The second electron miniband of a CdZnSe/ZnSe superlattice with seven layers in 19.8 nm

At zero in-plane momentum, an electron's envelope u(z) has H = −(d/dz) p (d/dz) + V, with p = (38.1/m) meV nm² for a relative mass m. These model layers repeat without end:

layer | material | d (nm) | V (meV) | m
1 | ZnSe | 1.5 | 250 | 0.16
2 | Cd0.3Zn0.7Se | 5 | 0 | 0.14
3 | ZnSe | 2 | 250 | 0.16
4 | Cd0.3Zn0.7Se | 4 | 0 | 0.14
5 | ZnSe | 1.5 | 250 | 0.16
6 | Cd0.3Zn0.7Se | 5 | 0 | 0.14
7 | Cd0.15Zn0.85Se | 0.8 | 120 | 0.15

Enclose miniband 2 for all Bloch vectors, in meV.

All bounds are rounded outwards (lower ones down, upper ones up). Widths, gaps and percentages come from the printed bounds.

A free (Neumann) cut lets u jump, so it can only lower the levels. A hard (Dirichlet) one forces u = 0, and can only raise them. Neither leaves any dependence on the Bloch vector. Cutting all seven interfaces leaves boxes with levels V + p(jπ/d)², from j = 0 if free and j = 1 if hard. Here p ≈ 238.125, 272.14, 238.125, 272.14, 238.125, 272.14, 254.0 and pπ²/d² ≈ 1045, 107.4, 587.5, 167.9, 1045, 107.4, 3917. Rounded outwards, the free levels start 0, 0, 0 and the hard ones 108, 108, 168.

Cutting through the middles of layers 1, 3 and 5 leaves three wells.

between layers | lowest free levels ≥ | lowest hard levels ≤
1 and 3 | 40.0, 158.4 | 62.1, 247.9
3 and 5 | 51.9 | 86.3
5 and 1 | 38.2, 147.3 | 55.7, 220.1

Sorted, these put miniband 2 in [40.0, 62.1] and miniband 3 above 51.9, which doesn't separate them.

Each level is certified by a count. A layer's solution with end values u and w gives ⟨H − E⟩ = a(u² + w²) − 2buw, where q = √(|E − V|/p), a = pq cot qd and b = pq/sin qd (hyperbolic if E < V). Adding these forms gives an exact Schur complement, a cyclic matrix in which neighbouring interfaces couple by −b (the last by +b if u is antiperiodic). So the levels below E number Σ ⌊qd/π⌋, over layers with E > V, plus that matrix's negative pivots (Wittrick–Williams).

By Floquet theory the bottom of miniband 2 is the second antiperiodic level. At E = 49.1, with p and q unrounded in the later columns:

layer | E − V | q | qd | a | b
1 | −200.9 | 0.9185 | 1.378 | 248.42 | 117.78
2 | 49.1 | 0.4248 | 2.124 | −71.35 | 135.84
3 | −200.9 | 0.9185 | 1.837 | 230.11 | 71.49
4 | 49.1 | 0.4248 | 1.699 | −14.91 | 116.55
5 | −200.9 | 0.9185 | 1.378 | 248.42 | 117.78
6 | 49.1 | 0.4248 | 2.124 | −71.35 | 135.84
7 | −70.9 | 0.5283 | 0.423 | 336.19 | 308.24

From the interface before layer 1, the diagonal is 584.61, 177.07, 158.76, 215.20, 233.51, 177.07, 264.84 and the corner entry 308.24. These rounded entries have pivots 585, 153, 38.4, 82.2, 68.2, −26.2, 63.6, of the same signs as the exact ones, so the count is 0 + 1 = 1 and the bottom is above 49.1.

The top of miniband 2 is the second periodic level. At E = 52.8:

layer | E − V | q | qd | a | b
1 | −197.2 | 0.9100 | 1.365 | 246.93 | 118.40
2 | 52.8 | 0.4405 | 2.202 | −87.69 | 148.52
3 | −197.2 | 0.9100 | 1.820 | 228.38 | 72.11
4 | 52.8 | 0.4405 | 1.762 | −23.19 | 122.09
5 | −197.2 | 0.9100 | 1.365 | 246.93 | 118.40
6 | 52.8 | 0.4405 | 2.202 | −87.69 | 148.52
7 | −67.2 | 0.5144 | 0.411 | 335.22 | 308.71

From the interface before layer 1, the diagonal is 582.15, 159.24, 140.69, 205.19, 223.74, 159.24, 247.53 and the corner entry −308.71. These rounded entries have pivots 582, 135, −22.5, 436, 190, 85.3, −7.6, of the same signs as the exact ones, so the count is 0 + 2 = 2 and the top is below 52.8.

Bisecting on the same count gives the levels for each choice of cut:

cut at | bottom ≥ | top ≤ | excess over the last row's width | time
every interface | 0 | 108 | 2925% | –
every barrier | 40.0 | 62.1 | 519% | 0.3 s
middle of layer 1 only | 43.4 | 55.2 | 231% | 0.1 s on average
middle of layer 2 only | 47.8 | 68.5 | 480% | –
middle of layer 3 only | 48.27 | 55.72 | 109% | –
middle of layer 4 only | 49.06 | 52.71 | 2.2% | –
middle of layer 5 only | 49.05 | 55.45 | 79% | –
middle of layer 6 only | 44.5 | 67.0 | 530% | –
middle of layer 7 only | 47.91 | 56.12 | 130% | –
no cut | 49.14 | 52.71 | – | 86 ms

The free cut in layer 1 loses about 5.7 at the bottom. Adding γu² just after it and subtracting γu² just before it changes nothing in the uncut crystal, but makes the bound 47.95 at γ = 150, 49.14 at γ = 290 and 47.67 at γ = 590 meV nm. These γ are chosen from the uncut crystal's edge state, as about half, once and twice its p(du/dz)/u ≈ 294 there.

With no cut, the bottom is also at most 49.15 and the top at least 52.70, so the width lies in [3.55, 3.57]. Miniband 1 ends in [42.82, 42.83], so the gap below lies in [6.31, 6.33]. Miniband 3 starts in [69.15, 69.16], so the gap above lies in [16.44, 16.46].